Cutting a C₁₂H₁₂ dianion with one pentagon into fragments: lower bounds in the Hubbard model

The neutral parent is C₁₂H₁₂, with the SMILES C=CC(=C)C1=CC(=C)C=C1C=C. Its 12 carbons, numbered in that order, have one π orbital each, and the 12 bonds are 1–2–3–4, 5–6–7–8, 9–10–11–12, 3–5, 5–10 and 7–9. The Hamiltonian is H = −t Σ hᵢⱼ + U Σ nᵢ↑nᵢ↓, where hᵢⱼ = Σσ (c†ᵢσ cⱼσ + h.c.) hops along a bond. Here t = 1 and U = 3, so energies are in units of t.

We bound E₀, the lowest energy of this finite lattice model with 14 π electrons, using interacting pieces of at most six atoms.

Bounds are rounded outwards (lower ones down, upper ones up). Gaps and percentages come from the printed numbers.

From above, the best determinant found, with Sᶻ = 1, gives −2.508 and a Lanczos vector of spin 0 over 627,264 determinants gives E₀ ≤ −3.715, with a hopping energy of −12.7. For a lower bound, put xᵢ = nᵢ − 1 and qᵢ = xᵢ²/2. Since Σxᵢ = 2, the on-site terms equal 3Σqᵢ + 3, and any multiple μ(Σxᵢ − 2) can be subtracted. If H is cut into pieces, E₀ is at least the sum of their lowest eigenvalues, each taken over all electron numbers N and spins S (Anderson's bound).

Start with the bonds. Each term is shared equally among those of the 12 pieces that contain it. Here μ = 1.8, which leaves a constant of 6.6. Like pieces share a row.

piece | how many | N, S | energy ≥
−h₁₂ + 3q₁ + 1.5q₂ − 1.8x₁ − 0.9x₂ | 2 | 2, 0 | −1.232
−h₂₃ + 1.5q₂ + q₃ − 0.9x₂ − 0.6x₃ | 6 | 2, 0 | −1.482
−h₃₄ + q₃ + 3q₄ − 0.6x₃ − 1.8x₄ | 2 | 2, 0 | −1.363
−h₃₅ + q₃ + q₅ − 0.6(x₃ + x₅) | 2 | 2, 0 | −1.562

So E₀ ≥ 6.6 − 2×1.232 − 6×1.482 − 2×1.363 − 2×1.562 = −10.606. The pieces' ground states disagree: ⟨q₂⟩ is 0.144 in {1, 2} but 0.179 in {2, 3} (the trial state has 0.163). Moving a little of a term to the piece where it contributes the higher energy raises the sum.

The next table tunes the shares, then adds a free-electron piece that spans the whole graph (its minimum is −Σ|one-electron levels|), and then lets overlapping pieces trade terms Sᵢ·Sⱼ, xᵢxⱼ and longer hops that cancel in the sum. Each entry has its own tuned μ. A piece that lies inside a larger one is dropped. A linking piece is a bond that those rings miss, with its neighbours if that makes at most six.

pieces | how many | atoms in each | equal | tuned | free piece | trades | gap/hopping energy | seconds
bonds | 12 | 2 | −10.584 | −10.311 | −6.358 | −6.358 | 21% | 2.1
stars (an atom and its neighbours) | 8 | 3–4 | −5.613 | −4.789 | −4.776 | −4.640 | 7.3% | 3.5
connected triples | 16 | 3 | −7.012 | −6.282 | −5.528 | −5.252 | 12% | 5.6
pentagons with linking pieces | 5 | 4–6 | −5.105 | −4.448 | −4.448 | −4.194 | 3.8% | 13
connected sets of four | 24 | 4 | −6.535 | −4.646 | −4.638 | −4.455 | 5.8% | 31
bonds with all their neighbours | 8 | 5–6 | −5.582 | −4.334 | −4.334 | −4.062 | 2.7% | 29

For the bonds with all their neighbours, the three steps remove 67%, 0% and 15% of the equal shares' gap.

Here is a whole certificate on the bonds with all their neighbours, with the shares from the column “tuned” rounded. Here μ = 1.03, which leaves a constant of 5.06. One piece is left with no terms. A piece's slack is its mean in the trial state less its bound.

piece | copies | N, S | energy ≥ | slack
−h₁₂ − 0.87h₂₃ − 0.72h₃₄ − 0.32h₃₅ + 3q₁ + 2.88q₂ + 2.06q₃ + 2.13q₄ + 0.18q₅ − 1.03(x₁ + x₂) − 0.67x₃ − 0.7x₄ + 0.03x₅ | 1 | 5, 1/2 | −2.256 | 0.100
−0.13h₂₃ − 0.28h₃₄ − 0.45h₃₅ − 0.37h₅₆ − 0.26h₅,₁₀ + 0.12q₂ + 0.87(q₃ + q₄) + 1.22q₅ + 0.58q₆ + 0.11q₁₀ − 0.35x₃ − 0.33x₄ − 0.44x₅ − 0.16x₆ − 0.02x₁₀ | 1 | 7, 1/2 | −1.155 | 0.121
−0.09h₃₅ − 0.2h₅₆ − 0.1h₅,₁₀ − 0.05h₆₇ + 0.01(q₃ + q₁₀) + 0.47(q₅ + q₆) + 0.03q₇ − 0.19x₅ − 0.18x₆ − 0.02x₇ | 1 | 5, 1/2 | −0.375 | 0.042
−0.14(h₃₅ + h₉,₁₀) − 0.22h₅₆ − 0.27h₅,₁₀ − 0.08h₁₀,₁₁ + 0.06q₃ + 0.74q₅ + 0.35q₆ + 0.23q₉ + 0.53q₁₀ + 0.07q₁₁ − 0.01x₃ − 0.28x₅ − 0.1x₆ − 0.08x₉ − 0.2x₁₀ | 1 | 7, 1/2 | −0.665 | 0.074
−0.21h₅₆ − 0.56h₆₇ − 0.5h₇₈ − 0.42h₇₉ + 0.16q₅ + 1.31q₆ + 1.49q₇ + 1.51q₈ + 0.38q₉ − 0.16x₅ − 0.53(x₆ + x₇) − 0.54x₈ − 0.13x₉ | 1 | 7, 1/2 | −1.337 | 0.074
−0.37h₅,₁₀ − 0.65h₉,₁₀ − 0.92h₁₀,₁₁ − h₁₁,₁₂ + 0.23q₅ + q₉ + 2.19q₁₀ + 2.93q₁₁ + 3q₁₂ + 0.01x₅ − 0.29x₉ − 0.71x₁₀ − 1.03(x₁₁ + x₁₂) | 1 | 6, 0 | −2.326 | 0.134
−0.39h₆₇ − 0.5h₇₈ − 0.58h₇₉ − 0.21h₉,₁₀ + 0.29q₆ + 1.48q₇ + 1.49q₈ + 1.39q₉ + 0.16q₁₀ − 0.06x₆ − 0.48x₇ − 0.49x₈ − 0.53x₉ − 0.1x₁₀ | 1 | 6, 0 | −1.289 | 0.082

So E₀ ≥ 5.06 − 2.256 − 1.155 − 0.375 − 0.665 − 1.337 − 2.326 − 1.289 = −4.343. The slacks add up to 0.627, which is this certificate's gap up to rounding, and 21% of that lies in the piece on {5, 9, 10, 11, 12}. The best entry in the table of all the cuts gives −4.062 ≤ E₀ ≤ −3.715.